One proton and two neutrons in the 0f7/2 shell with an attraction in J = 6 pairs alone: bounds on the lowest I = 7/2, T = 1/2 level

One proton and two neutrons occupy one j = 7/2 orbit, a finite basis of 16 states. In MeV,
H = −n₆,
where n_J counts the pairs of angular momentum J = 0, …, 7 (isospin 1 for even J, 0 for odd). The lowest level thus has as many J = 6 pairs as its quantum numbers permit. Bound E, the lowest of the three levels with total spin I = 7/2 and isospin T = 1/2.

Bounds are rounded outwards (lower ones down, upper ones up). Gaps and percentages come from the printed numbers.

⟨H⟩ depends only on the mean n_J ≥ 0, so minimizing it under any conditions that every state obeys bounds E from below. There are 3·2/2 = 3 pairs, so E ≥ 3·(−1) = −3. Written as a sum over pairs, T² fixes Y = n₀ + n₂ + n₄ + n₆ at T(T + 1)/2 + 3·3·1/8 = 3/2. Likewise I² fixes X = 2 n₁ + 6 n₂ + 12 n₃ + 20 n₄ + 30 n₅ + 42 n₆ + 56 n₇ at I(I + 1) + 3·1·j(j + 1) = 63/4 + 189/4 = 63. These sum rules give −1.43, at n₀ = 1/14, n₁ = 3/2 and n₆ = 10/7.

The square of the rank-k multipole operator (k = 2, …, 7) can't be negative. Recoupled into pairs, it is G_k = 3 + 2 Σ R_k(J) n_J ≥ 0, with R_k(J) = −8(−1)^J{7/2 7/2 J; 7/2 7/2 k} (a 6j symbol). The isovector one (k ≥ 1) is G′_k = 9 + 2 (Σ_(J even) − 3 Σ_(J odd)) R_k(J) n_J ≥ 0. The SO(5) quasi-spin Casimir gives n₀ = [(3 − v)(19 − v)/4 + t(t + 1) − 3/4]/8 at seniority v and reduced isospin t. State counting allows (v, t) = (1, 1/2) and (3, 1/2), with n₀ = 9/8 and 0, so n₀ ≤ 9/8.

Of these 14 inequalities the minimum violates one. Each step imposes the violated one that raises the bound most. Bounds come from the unrounded minima.
1. G₃ = 3 − (462 n₀ + 286 n₁ + 22 n₂ − 186 n₃ − 202 n₄ + 6 n₅ + 238 n₆ − 98 n₇)/231 is −0.472 there. Imposing G₃ ≥ 0 gives E ≥ −1.38, at n₁ ≈ 1.36, n₂ ≈ 0.122, n₃ ≈ 0.141 and n₆ ≈ 1.38.
Now all 14 hold. The linear program's multipliers give a certificate, in which no term after the first is negative in this sector. Using Σ n_J = 3,
H = −4397/3192 + (14/171) n₀ + (13/57) n₄ + (31/57) n₅ + (451/399) n₇ + (55/456) G₃ − (47/1197) (Y − 3/2) − (59/2394) (X − 63) ≥ −4397/3192.
Leaving out one group at a time, the linear program falls to −1.43 without the odd-rank G_k, and can spare seniority, the G′_k or the even-rank G_k.

Trial states in this sector bound E from above. The one of seniority 1, with n_J ≈ 1.13, 0.13, 0.07, 0.29, 0.13, 0.46, 0.18, 0.63, gives E ≤ −0.18. One of greatest G₂, with n_J ≈ 0.75, 0.42, 0.71, 0.08, 0.04, 0.01, 0.0007, 1.00, gives E ≤ 0.00. The best I = 7/2, T = 1/2 vector in 16 determinants (20 ms), with n_J ≈ 0.21, 0.21, 0.12, 1.18, 0.21, 0.11, 0.96, 5×10⁻⁵, gives E ≤ −0.95. The best vector's excess of 0.43 MeV over −1.38 comes from the certificate's terms (multiplier times value in the unrounded state), led by (55/456)·2.45 for G₃ (69%), (31/57)·0.107 for n₅ (14%), (13/57)·0.212 for n₄ (11%) and (14/171)·0.212 for n₀ (4%). The other 2% is rounding.

For O of the form a†a†a† (T1) or a†a†a (T2), the three-body terms of O†O + OO† ≥ 0 cancel, which leaves 37 matrix conditions on the n_J, of size ≤ 8. Step 1 violates seven, above all T2 at rank 1/2 and isospin 1/2. That one implies −53 n₀ − 56 n₁ + 44 n₂ + 194 n₃ + 160 n₄ + 24 n₅ − 27 n₆ + 88 n₇ ≥ 0, where step 1 has −81, and this cut alone gives −1.31. With all 37, a minimum (uncertified) has n_J ≈ 0.07, 0.98, 0.15, 0.52, 0.00, 0, 1.28, 0.
conditions | E ≥ | gap | time
sum rules | −1.43 | 48% | <1 ms
linear program | −1.38 | 43% | 2 ms
+ T1 | −1.38 | 43% | 30 ms
+ T2 | −1.29 | 34% | 70 ms
Gaps to the upper bound are shares of the 1 MeV spread of the pair energies. So −1.29 ≤ E ≤ −0.95 MeV, with the lower bound from the T2 row, whose own certificate isn't printed.

For 3 nucleons and I = 7/2, each isospin has its own value of Y, and so its own two lower bounds and upper bound:
T | levels | linear program | + T1, T2 | E ≤
1/2 | 3 | −1.38 | −1.29 | −0.95
3/2 | 1 | −1.38 | −1.24 | −1.08
The best trial state has T = 3/2, but these figures don't exclude T = 1/2 as the lowest.